Lower bounds from smaller clusters, for a negative biexciton with hole masses 3 and 1 and electron masses 2, 1 and 1 in a plane

Five point charges move in a continuous plane, with H = Σ pᵢ²/2mᵢ + Σᵢ<ⱼ qᵢqⱼ/rᵢⱼ and ħ = 1. Particles 1 to 5 have charges +1, −1, +1, −1, −1 and masses 3, 2, 1, 1, 1. E is the bottom of the spectrum, at zero total momentum, with identical particles symmetric in space. Labels such as 12 name groups of particles. Bound E by splitting H.

Bounds are rounded outwards (lower ones down, upper ones up), with each ν in the sums over pairs rounded down. Gaps, and percentages of them, come from the printed numbers.

If H is split into pieces, E is at least the sum of their ground energies. An attraction −g/r with kinetic energy νk²/2, where the momentum k is conjugate to the separation, has the ground energy −2g²/ν. An isolated pair has ν = 1/mᵢ + 1/mⱼ:
attracting pairs | g | ν | energy alone
12 | 1 | 5/6 | −2.4
14, 15 | 1 | 4/3 | −1.5
23 | 1 | 1.5 | −4/3
34, 35 | 1 | 2 | −1

Drop the repulsions (13, 24, 25, 45) and divide each particle's kinetic energy equally among its attractions. Rounded down, the pairs get ν₁₂ = 0.3611; ν₁₄ = ν₁₅ = 11/18; ν₂₃ = 7/12; ν₃₄ = ν₃₅ = 5/6, so E ≥ −2[1/0.3611 + 2 × 1/(11/18) + 1/(7/12) + 2 × 1/(5/6)] ≥ −20.313. Better, particle 1 gives 0.66 to 12, 0.17 to 14 and 0.17 to 15; 2 gives 0.83 to 12 and 0.17 to 23; 3 gives 0.56 to 23, 0.22 to 34 and 0.22 to 35; 4 gives 0.58 to 14 and 0.42 to 34; 5 gives 0.58 to 15 and 0.42 to 35. Then ν₁₂ = 0.635; ν₁₄ = ν₁₅ = 0.6366; ν₂₃ = 0.645; ν₃₄ = ν₃₅ = 0.64, and E ≥ −2[1/0.635 + 2 × 1/0.6366 + 1/0.645 + 2 × 1/0.64] ≥ −18.784.

At zero total momentum p₁ can be eliminated, and any combination Σcₙpₙ with cⱼ − cᵢ = 1 (and c₁ = 0) is conjugate to the separation of i and j. A semidefinite program picks
k₁₂ = p₂ + 0.493p₃ + 0.311p₄ + 0.311p₅, ν₁₂ = 0.689
k₁₄ = 0.173p₂ + 0.317p₃ + p₄ + 0.19p₅, ν₁₄ = 0.924
k₁₅ = 0.173p₂ + 0.317p₃ + 0.19p₄ + p₅, ν₁₅ = 0.924
k₂₃ = −0.287p₂ + 0.713p₃ + 0.147p₄ + 0.147p₅, ν₂₃ = 0.915
k₃₄ = −0.075p₂ − 0.49p₃ + 0.51p₄ − 0.095p₅, ν₃₄ = 1.069
k₃₅ = −0.075p₂ − 0.49p₃ − 0.095p₄ + 0.51p₅, ν₃₅ = 1.069
To three decimals, Σνk² is 0.832p₂² + 1.332p₃² + 1.331p₄² + 1.331p₅² + 0.665p₂·p₃ + 0.665p₂·p₄ + 0.665p₂·p₅ + 0.665p₃·p₄ + 0.665p₃·p₅ + 0.668p₄·p₅, and twice the kinetic energy is 0.833p₂² + 1.333p₃² + 1.333p₄² + 1.333p₅² + 0.667p₂·p₃ + 0.667p₂·p₄ + 0.667p₂·p₅ + 0.667p₃·p₄ + 0.667p₃·p₅ + 0.667p₄·p₅. Unrounded, the latter minus the former is positive semidefinite. So E ≥ −2[1/0.689 + 2 × 1/0.924 + 1/0.915 + 2 × 1/1.069] ≥ −13.160.

A triple can also keep part of a repulsion. Each takes a positive part of the kinetic form, which fixes its three ν (rounded here, with their shares of the isolated values; the rest of each is spent in triples that lack that pair). Its energy is at least inf (hφ)/φ for its Hamiltonian h and any φ > 0 (Barta). Here log φ is a polynomial of 255 terms in compactified distances, and Bernstein expansions verify the infimum. With optimized shares:
124 (and likewise 125): potential −0.345/r₁₂ − 0.48/r₁₄ + 0.54/r₂₄, with ν₁₂ = 0.2670 (32%), ν₁₄ = 0.5135 (39%), ν₂₄ = 0.1890 (13%). Its pair 14 alone would have −0.8974, and the triple is above −0.9163.
145: potential −0.33/r₁₄ − 0.33/r₁₅ + 0.41/r₄₅, with ν₁₄ = 0.3690 (28%), ν₁₅ = 0.3690 (28%), ν₄₅ = 0.2802 (14%). Its pair 14 alone would have −0.5902, and the triple is above −0.6019.
123: potential −0.31/r₁₂ − 0.41/r₂₃ + 0.5/r₁₃, with ν₁₂ = 0.2692 (32%), ν₂₃ = 0.4608 (31%), ν₁₃ = 0.0576 (4.3%). Its pair 23 alone would have −0.7296, and the triple is above −0.7391.
234 (and likewise 235): potential −0.295/r₂₃ − 0.36/r₃₄ + 0.46/r₂₄, with ν₂₃ = 0.3637 (24%), ν₃₄ = 0.5301 (27%), ν₂₄ = 0.0453 (3.0%). Its pair 34 alone would have −0.4890, and the triple is above −0.4946.
345: potential −0.42/r₃₄ − 0.42/r₃₅ + 0.59/r₄₅, with ν₃₄ = 0.5889 (29%), ν₃₅ = 0.5889 (29%), ν₄₅ = 0.0575 (2.9%). Its pair 34 alone would have −0.5991, and the triple is above −0.6053.
134 (and likewise 135): potential −0.19/r₁₄ − 0.22/r₃₄ + 0.25/r₁₃, with ν₁₄ = 0.2815 (21%), ν₃₄ = 0.3642 (18%), ν₁₃ = 0.0164 (1.2%). Its pair 34 alone would have −0.2658, and the triple is above −0.3008.
So E ≥ −2 × 0.9163 − 0.6019 − 0.7391 − 2 × 0.4946 − 0.6053 − 2 × 0.3008 ≥ −5.370.

From above, 300 correlated Gaussians give E ≤ −3.719, in ball arithmetic. Relative to that energy:
pieces | E ≥ | gap | seconds
pairs, equal shares | −20.313 | 446% | –
pairs, tuned shares | −18.784 | 405% | –
pairs, mixed momenta | −13.160 | 254% | 0.03
triples | −5.370 | 44% | 250
Thus −5.370 ≤ E ≤ −3.719, from the row for triples. Triples close 83% of the gap that pairs leave.

The rest is uncertified. The triples' own trial energies add up to −5.290, so up to about 4.8% of their gap comes from bounding them, and the rest from the splitting. With the repulsions dropped, the best triples would give about −12.5. In the Gaussian state the repulsion is 1.21 (13), 2.06 (24, 25) and 0.755 (45), or 43% of the pairs' gap of 9.441. Each triple's mean in that state exceeds its bound. The last column is the loss, relative to |E|, of the best splitting without that triple and its copies.
triple | mean | excess, over all copies | loss without it
124 (×2) | −0.7761 | 0.2804 | 29%
145 | −0.3658 | 0.2361 | 7.4%
123 | −0.6031 | 0.1360 | 12%
234 (×2) | −0.2532 | 0.4828 | 19%
345 | −0.4209 | 0.1844 | 10%
134 (×2) | −0.1354 | 0.3308 | 14%

The relaxations' optimal ⟨1/r⟩, beside the Gaussian state's:
pairs | coupling | pairs' optimum | triples' optimum | Gaussians
12 | −1 | 5.81 | 3.2 | 4.04
13 | +1 | dropped | 0.84 | 1.21
14, 15 | −1 | 4.33 | 2.1 | 1.42
23 | −1 | 4.37 | 2.1 | 1.59
24, 25 | +1 | dropped | 0.66 | 1.03
34, 35 | −1 | 3.74 | 1.8 | 1.49
45 | +1 | dropped | 0.55 | 0.755